Is Seidl's plan optimal for four electrons with a softened Coulomb repulsion?

On a continuous line, the unit cells from x = 0 to 11 have constant densities ρ = A 0.05, B 0.15, C 0.3, D 0.5, E 0.65, F 0.7, G 0.65, H 0.5, J 0.3, K 0.15, L 0.05. Pairs at distance d repel with w = 1/√(d² + 9). V is the least mean repulsion of any plan, a joint distribution of the 4 positions with density ρ.

Bounds on V are rounded outwards (lower ones down, upper ones up), and percentages come from the printed numbers. Numbers after “at least” are rounded down, and those after “within” up, as is the constant κ.

With ∫xρ = 22 and ∫x²ρ ≈ 139.333, the mean d² of a pair is at most (2/3)(139.333 − 484/4) ≈ 12.22, which would need a fixed centre of mass. As w is falling and convex in d², V ≥ 1.302.

The running totals of ρ are 0.05, 0.2, 0.5, 1, 1.65, 2.35, 3, 3.5, 3.8, 3.95, 4. Seidl's plan puts particles where they reach t, t + 1, t + 2 and t + 3, for t uniform in (0, 1), moving linearly through
t | positions | repulsion, at the unrounded positions
0 | 0, 4, 5.5, 7 | 1.323
0.05 | 1, 4.08, 5.57, 7.1 | 1.393
0.2 | 2, 4.31, 5.79, 7.4 | 1.458
0.35 | 2.5, 4.54, 6, 7.7 | 1.478
0.5 | 3, 4.77, 6.23, 8 | 1.499
0.65 | 3.3, 5, 6.46, 8.5 | 1.478
0.8 | 3.6, 5.21, 6.69, 9 | 1.458
0.95 | 3.9, 5.43, 6.92, 10 | 1.393
1 | 4, 5.5, 7, 11 | 1.323
Integrating over t gives V ≤ 1.45000. The plan would be optimal if w were convex in d, but w is concave below d ≈ 2.12. The tangent at d = 3.82 stays under w down to 0, and using it on that stretch makes w convex and gives V ≥ 1.41114. The two differ because neighbours come within 1.47.

A plan on cell centres becomes a continuous one, with the same distances, when all particles slide together across their cells. This one gives V ≤ 1.4509:
probability | cells | d | repulsion, rounded
0.05 | AEFH | 4, 5, 7, 1, 3, 2 | 0.2000 + 0.1715 + 0.1313 + 0.3162 + 0.2357 + 0.2774 = 1.3321
0.15 | BEGH | 3, 5, 6, 2, 3, 1 | 0.2357 + 0.1715 + 0.1491 + 0.2774 + 0.2357 + 0.3162 = 1.3856
0.3 | CFFJ | 3, 3, 6, 0, 3, 3 | 0.2357 + 0.2357 + 0.1491 + 0.3333 + 0.2357 + 0.2357 = 1.4252
0.3 | DEGH | 1, 3, 4, 2, 3, 1 | 0.3162 + 0.2357 + 0.2000 + 0.2774 + 0.2357 + 0.3162 = 1.5812
0.15 | DEGK | 1, 3, 6, 2, 5, 3 | 0.3162 + 0.2357 + 0.1491 + 0.2774 + 0.1715 + 0.2357 = 1.3856
0.05 | DFGL | 2, 3, 7, 1, 5, 4 | 0.2774 + 0.2357 + 0.1313 + 0.3162 + 0.1715 + 0.2000 = 1.3321

For a lower bound, take any plan and round each coordinate up or down at random, independently and without bias, to a mesh of spacing h. That adds a variance of h²/6 on average, so if w″ ≤ κ the repulsion rises by at most κh²/6 for each pair, or κh² in all. Here w″ peaks at d² = 13.5, and κ = 0.0075 suffices. Whatever the plan, each cell's weight goes equally to its ends, giving node occupations m. So for any potential u on the nodes, the rounded plan costs at least the mesh bound, Σmu + min(repulsion − Σu), minimized over all their configurations. For h = 1, with an optimal u rounded:
x = 0, 1, 2, 3, 4, 5, 6, 7, 8, 9, 10, 11: m = 0.025, 0.1, 0.225, 0.4, 0.575, 0.675, 0.675, 0.575, 0.4, 0.225, 0.1, 0.025; u = 0.0059, 0.0771, 0.1591, 0.2589, 0.348, 0.3884, 0.3844, 0.3421, 0.253, 0.1532, 0.0712, 0
Rounded down, Σmu is 1.20845 and the minimum is 0.22907, with particles at 0, 5, 5 and 8.

Finer meshes, with upper bounds from sliding plans across cells of side h (the best of which stands for V in gap/V), give
h | nodes | mesh bound | κh², rounded up | V ≥ | V ≤ | gap/V | time
1 | 12 | 1.4375 | 0.0075 | 1.4300 | 1.4509 | 1.4% | 0.02 s
1/2 | 23 | 1.4427 | 0.0019 | 1.4408 | 1.4467 | 0.41% | 0.04 s
1/4 | 45 | 1.44433 | 0.00047 | 1.44386 | 1.44521 | 0.093% | 0.2 s
1/8 | 89 | 1.44465 | 0.00012 | 1.44453 | 1.44490 | 0.026% | 2 s

In the finest mesh plan, particles can coincide, and the centre of mass has variance 0.21, against 0.45 in Seidl's. A particle's mean distance to its nearest neighbour, by its cell, is (uncertified)
cell | A | B | C | D | E | F | G | H | J | K | L
Seidl's plan | 3.54 | 2.69 | 2.04 | 1.64 | 1.47 | 1.48 | 1.47 | 1.64 | 2.04 | 2.69 | 3.54
mesh plan | 3.91 | 3.16 | 2.62 | 1.11 | 1.08 | 0.73 | 1.08 | 1.11 | 2.62 | 3.16 | 3.91

The best of these bounds are 1.44453 ≤ V ≤ 1.44490, so Seidl's plan is too high by at least 0.35%. Changing the range in w = 1/√(d² + s), and taking the better of the mesh h = 1/8 and the bounds from Seidl's plan:
s | V ≥ | V ≤ | Seidl's plan | which is
1 | 2.2197 | 2.2198 | 2.2198 | optimal, as the tangent at d = 1.28 leaves w unchanged at all its distances
4 | 1.78727 | 1.78767 | 1.78767 | within 0.023%, but not proved optimal
25 | 1.018892 | 1.019017 | 1.024937 | too high by at least 0.58%
81 | 0.62542 | 0.62547 | 0.62808 | too high by at least 0.41%